Local-energy lower bounds in the ³Pᵉ sector of charges −1, −1, +3 with masses 1, 1, 0.5

Particles 1, 2 and 3 have charges −1, −1, +3 and masses 1, 1, 0.5, and move in continuous space. The first two are identical, with spin ½. With ħ = 1,
H = p₁²/2 + p₂²/2 + p₃² − 3/r₁ − 3/r₂ + 1/r₁₂,
where r₁ and r₂ are measured from particle 3 and p₃ = −p₁ − p₂.
The ³Pᵉ sector has L = 1, even parity and antisymmetry in the positions of 1 and 2. It has no s orbitals, so its continuum starts at E∞ = −0.375, the 2p energy of the pair (1, 3), whose reduced mass is 1/3. Bound the bottom E₁ of its spectrum from below without knowing any higher level, with gaps relative to the binding energy B = E∞ − E₁.

Bounds and the final range are rounded outwards (lower ends down, upper ends up). Gaps come from the printed numbers.

Barta's inequality. Every function of the sector with L_z = 1 is A times a function of r₁, r₂, r₁₂, with wⱼ = xⱼ + iyⱼ and A = w₁z₂ − z₁w₂. Take φ = N exp(−S) with N = A, which needn't be normalizable. Writing ψ = φf gives ⟨H⟩ = ∫ |φ|² Σᵢ|∇ᵢf|²/(2mᵢ) + ⟨Hφ/φ⟩, so E₁ is at least the infimum of the local energy Hφ/φ = V + Σᵢ(ΔᵢS − |∇ᵢS|² + 2∇ᵢS·∇ᵢN/N)/(2mᵢ), as the kinetic energy annihilates N. The poles of the potential V cancel if S's slope in each distance is exactly that pair's reduced mass times its attraction, divided by 1 plus the order of N's zero where that pair meets, here (1/3) × 3/2 and −0.5 × 1/2. That gives S₀ = 0.5r₁ + 0.5r₂ − 0.25r₁₂ and, with θᵢ the angle at particle i,
Hφ/φ = −0.8125 + 0.125 cos θ₁ + 0.125 cos θ₂ − 0.5 cos θ₃.
This is least on a straight line, since a stationary triangle would need all three cosines' coefficients to share a strict sign. With particle 1, 2 or 3 in the middle it is −1.3125, −1.3125 or −0.0625, so E₁ ≥ −1.3125. Dropping the repulsion and p₃² gives −2.25, which is worse. From above, 154 Hylleraas terms give E₁ ≤ −0.639371, which sets the scale B ≈ 0.2644.

Cubic corrections. Take S = S₀ + P/(ℓ² + r₁² + r₂²) with ℓ = 6, where the cubic P leaves those slopes unchanged wherever two particles meet. Hφ/φ is concave in P, so the best P solves a convex problem. Its terms were dropped one at a time, always the one least missed on a sample of triangles. The table admits them in the reverse order, and gives the best bound so far:
term added | E₁ ≥ | gap/B
r₁₂² | −1.3125 | 2.5
(r₁³ + r₂³) | −1.07 | 1.6
(r₁ + r₂)(r₁r₂ − r₁₂²) | −1.027 | 1.5
[r₁r₂(r₁ + r₂ − r₁₂) + r₁₂(r₁² + r₂²)/2] | −0.996 | 1.3
r₁₂³ | −0.825 | 0.70
(r₁² + r₂²) | −0.781 | 0.54
With all the terms, ℓ = 3 gives −0.827, ℓ = 10 gives −0.803 and ℓ = 30 gives −1.018.

Certificates. Clearing denominators turns Hφ/φ − E into a polynomial of degree 11, and its Bernstein coefficients are checked to be nonnegative on boxes of size and shape that cover all triangles, however large. With P's coefficients rounded, which can cost a little,
P = 1.7r₁₂² − 0.18(r₁³ + r₂³) proves E₁ ≥ −1.081;
P = 1.96r₁₂² − 0.331(r₁³ + r₂³) − 0.258r₁₂³ − 0.38(r₁ + r₂)(r₁r₂ − r₁₂²) + 0.491[r₁r₂(r₁ + r₂ − r₁₂) + r₁₂(r₁² + r₂²)/2] proves E₁ ≥ −0.826;
P = 0.995(r₁² + r₂²) + 1.78r₁₂² − 0.313(r₁³ + r₂³) − 0.189r₁₂³ − 0.29(r₁ + r₂)(r₁r₂ − r₁₂²) + 0.36[r₁r₂(r₁ + r₂ − r₁₂) + r₁₂(r₁² + r₂²)/2] proves E₁ ≥ −0.782. On a few triangles, the local energy of S₀ compares as follows with that for the last P, whose three parts use the unrounded slopes:
r₁, r₂, r₁₂ | Hφ/φ for S₀ | S's three slopes | V | terms linear in S | quadratic term | Hφ/φ
2, 4, 2 | −1.31 | 0.520, 0.408, −0.0262 | −1.75 | 2.10 | −1.08 | −0.73
2, 4, 4 | −0.80 | 0.514, 0.411, 0.104 | −2.00 | 2.16 | −0.82 | −0.66
2, 4, 6 | −0.06 | 0.537, 0.430, 0.153 | −2.08 | 2.24 | −0.42 | −0.26
2, 10, 8 | −1.31 | 0.512, 0.151, 0.174 | −1.675 | 1.703 | −0.549 | −0.521
2, 10, 12 | −0.06 | 0.547, 0.157, 0.151 | −1.72 | 1.77 | −0.44 | −0.39
12, 16, 20 | −0.64 | 0.363, 0.193, 0.145 | −0.39 | 0.22 | −0.33 | −0.50

What holds the cubic bound down at ℓ = 6. The dual optimum (uncertified) is a distribution over the triangles where Hφ/φ is least, here with r₁ ≤ r₂. Each row merges nearby triangles and shows the heaviest:
weight | r₁, r₂, r₁₂
59% | 4.54, 4.54, 6.51
16% | 2.80, 2.80, ≈ 0 (flat)
14% | infinitely large, as 1.00 : 1.00 : ≈ 0 (flat)
8% | ≈ 0, 4.74, 4.74 (flat)
3% | infinitely large, as ≈ 0 : 1.00 : 1.00 (flat)
< 1% | all others

Higher degrees. Take S = S₀ + P/(ℓ² + r₁² + r₂²)ⁿ, with P of degree 2n + 1 and ℓ from a coarse scan:
n | coefficients | ℓ | E₁ ≥ | gap/B | seconds
1 | 6 | 6 | −0.781 | 0.54 | 0.3
2 | 23 | 6 | −0.6537 | 0.054 | 1
3 | 55 | 6 | −0.64128 | 0.0072 | 7
4 | 106 | 6 | −0.639641 | 0.0010 | 30
So −0.639641 ≤ E₁ ≤ −0.639371. The binding energy lies between 0.264371 and 0.264641.